Lower bounds from smaller clusters, for a negative biexciton with hole masses 10 and 1 and electron masses 1.5, 1.5 and 1

Five point charges move in continuous three-dimensional space, with H = Σ pᵢ²/2mᵢ + Σᵢ<ⱼ qᵢqⱼ/rᵢⱼ and ħ = 1. Particles 1 to 5 have charges +1, −1, −1, +1, −1 and masses 10, 1.5, 1.5, 1, 1. E is the bottom of the spectrum, at zero total momentum, with identical particles symmetric in space. Labels such as 12 name groups of particles. Bound E by splitting H.

Bounds are rounded outwards (lower ones down, upper ones up). Gaps, and percentages of them, come from the printed numbers.

If H is split into pieces, E is at least the sum of their ground energies. An attraction −g/r with kinetic energy νk²/2, where the momentum k is conjugate to the separation, has the ground energy −g²/(2ν). An isolated pair has ν = 1/mᵢ + 1/mⱼ:
attracting pairs | g | ν | energy alone
12, 13 | 1 | 23/30 | −15/23
15 | 1 | 1.1 | −5/11
24, 34 | 1 | 5/3 | −0.3
45 | 1 | 2 | −0.25

Drop the repulsions (14, 23, 25, 35) and divide each particle's kinetic energy equally among its attractions. Rounded down, the pairs get ν₁₂ = ν₁₃ = 11/30; ν₁₅ = 8/15; ν₂₄ = ν₃₄ = 2/3; ν₄₅ = 5/6, so E ≥ −½[2 × 1/(11/30) + 1/(8/15) + 2 × 1/(2/3) + 1/(5/6)] ≥ −5.7648. Better, particle 1 gives 0.37 to 12, 0.37 to 13 and 0.26 to 15; 2 gives 0.8 to 12 and 0.2 to 24; 3 gives 0.8 to 13 and 0.2 to 34; 4 gives 0.44 to 24, 0.44 to 34 and 0.12 to 45; 5 gives 0.55 to 15 and 0.45 to 45. Then ν₁₂ = ν₁₃ = 0.5703; ν₁₅ = 0.576; ν₂₄ = ν₃₄ = 0.5733; ν₄₅ = 0.57, and E ≥ −½[2 × 1/0.5703 + 1/0.576 + 2 × 1/0.5733 + 1/0.57] ≥ −5.2430.

At zero total momentum p₁ can be eliminated, and any combination Σcₙpₙ with cⱼ − cᵢ = 1 (and c₁ = 0) is conjugate to the separation of i and j. A semidefinite program picks
k₁₂ = p₂ + 0.117p₃ + 0.294p₄ + 0.133p₅, ν₁₂ = 0.627
k₁₃ = 0.117p₂ + p₃ + 0.294p₄ + 0.133p₅, ν₁₃ = 0.627
k₁₅ = 0.083p₂ + 0.083p₃ + 0.217p₄ + p₅, ν₁₅ = 0.796
k₂₄ = −0.36p₂ + 0.09p₃ + 0.64p₄ + 0.11p₅, ν₂₄ = 0.878
k₃₄ = 0.09p₂ − 0.36p₃ + 0.64p₄ + 0.11p₅, ν₃₄ = 0.878
k₄₅ = −0.065p₂ − 0.065p₃ − 0.487p₄ + 0.513p₅, ν₄₅ = 0.984
To three decimals, Σνk² is 0.766p₂² + 0.766p₃² + 1.099p₄² + 1.098p₅² + 0.199p₂·p₃ + 0.199p₂·p₄ + 0.201p₂·p₅ + 0.199p₃·p₄ + 0.201p₃·p₅ + 0.199p₄·p₅, and twice the kinetic energy is 0.767p₂² + 0.767p₃² + 1.1p₄² + 1.1p₅² + 0.2p₂·p₃ + 0.2p₂·p₄ + 0.2p₂·p₅ + 0.2p₃·p₄ + 0.2p₃·p₅ + 0.2p₄·p₅. Unrounded, the latter minus the former is positive semidefinite. So E ≥ −½[2 × 1/0.627 + 1/0.796 + 2 × 1/0.878 + 1/0.984] ≥ −3.8702.

A triple can also keep part of a repulsion. Each takes a positive part of the kinetic form, which fixes its three ν (rounded here, with their shares of the isolated values; the rest of each is spent in triples that lack that pair). Its energy is at least inf (hφ)/φ for its Hamiltonian h and any φ > 0 (Barta). Here log φ is a polynomial of 255 terms in compactified distances, and Bernstein expansions verify the infimum. With optimized shares:
123: potential −0.49/r₁₂ − 0.49/r₁₃ + 0.53/r₂₃, with ν₁₂ = 0.3364 (44%), ν₁₃ = 0.3364 (44%), ν₂₃ = 0.3794 (28%). Its pair 12 alone would have −0.3569, and the triple is above −0.36122.
125 (and likewise 135): potential −0.28/r₁₂ − 0.375/r₁₅ + 0.48/r₂₅, with ν₁₂ = 0.1934 (25%), ν₁₅ = 0.3469 (32%), ν₂₅ = 0.2234 (13%). Its pair 12 alone would have −0.2027, and the triple is above −0.20315.
124 (and likewise 134): potential −0.23/r₁₂ − 0.3/r₂₄ + 0.33/r₁₄, with ν₁₂ = 0.2042 (27%), ν₂₄ = 0.3474 (21%), ν₁₄ = 0.0190 (1.7%). Its pair 12 alone would have −0.1295, and the triple is above −0.13120.
234: potential −0.39/r₂₄ − 0.39/r₃₄ + 0.47/r₂₃, with ν₂₄ = 0.4903 (29%), ν₃₄ = 0.4903 (29%), ν₂₃ = 0.0073 (0.55%). Its pair 24 alone would have −0.1551, and the triple is above −0.15588.
245 (and likewise 345): potential −0.31/r₂₄ − 0.355/r₄₅ + 0.52/r₂₅, with ν₂₄ = 0.3744 (22%), ν₄₅ = 0.4911 (25%), ν₂₅ = 0.0079 (0.47%). Its pair 24 alone would have −0.1283, and the triple is above −0.12860.
145: potential −0.25/r₁₅ − 0.29/r₄₅ + 0.34/r₁₄, with ν₁₅ = 0.3065 (28%), ν₄₅ = 0.4125 (21%), ν₁₄ = 0.0078 (0.71%). Its pair 15 alone would have −0.1020, and the triple is above −0.10225.
So E ≥ −0.36122 − 2 × 0.20315 − 2 × 0.13120 − 0.15588 − 2 × 0.12860 − 0.10225 ≥ −1.5453.

From above, 300 correlated Gaussians give E ≤ −1.0001, in ball arithmetic. Relative to that energy:
pieces | E ≥ | gap | seconds
pairs, equal shares | −5.7648 | 476% | –
pairs, tuned shares | −5.2430 | 424% | –
pairs, mixed momenta | −3.8702 | 287% | 0.05
triples | −1.5453 | 55% | 180
Thus −1.5453 ≤ E ≤ −1.0001, from the row for triples. Triples close 81% of the gap that pairs leave.

The rest is uncertified. The triples' own trial energies add up to −1.5351, so up to about 1.9% of their gap comes from bounding them, and the rest from the splitting. With the repulsions dropped, the best triples would give about −3.73. In the Gaussian state the repulsion is 0.390 (14), 0.433 (23) and 0.424 (25, 35), or 43% of the pairs' gap of 2.8701. Each triple's mean in that state exceeds its bound. The last column is the loss, relative to |E|, of the best splitting without that triple and its copies.
triple | mean | excess, over all copies | loss without it
123 | −0.33220 | 0.02902 | 17%
125 (×2) | −0.13867 | 0.12896 | 22%
124 (×2) | −0.10244 | 0.05752 | 25%
234 | −0.06340 | 0.09248 | 5.9%
245 (×2) | −0.06579 | 0.12562 | 22%
145 | 0.00920 | 0.11145 | 2.6%

The relaxations' optimal ⟨1/r⟩, beside the Gaussian state's:
pairs | coupling | pairs' optimum | triples' optimum | Gaussians
12, 13 | −1 | 1.59 | 0.74 | 0.893
14 | +1 | dropped | 0.10 | 0.390
15 | −1 | 1.26 | 0.53 | 0.257
23 | +1 | dropped | 0.022 | 0.433
24, 34 | −1 | 1.14 | 0.41 | 0.460
25, 35 | +1 | dropped | under 0.004 | 0.212
45 | −1 | 1.02 | 0.36 | 0.285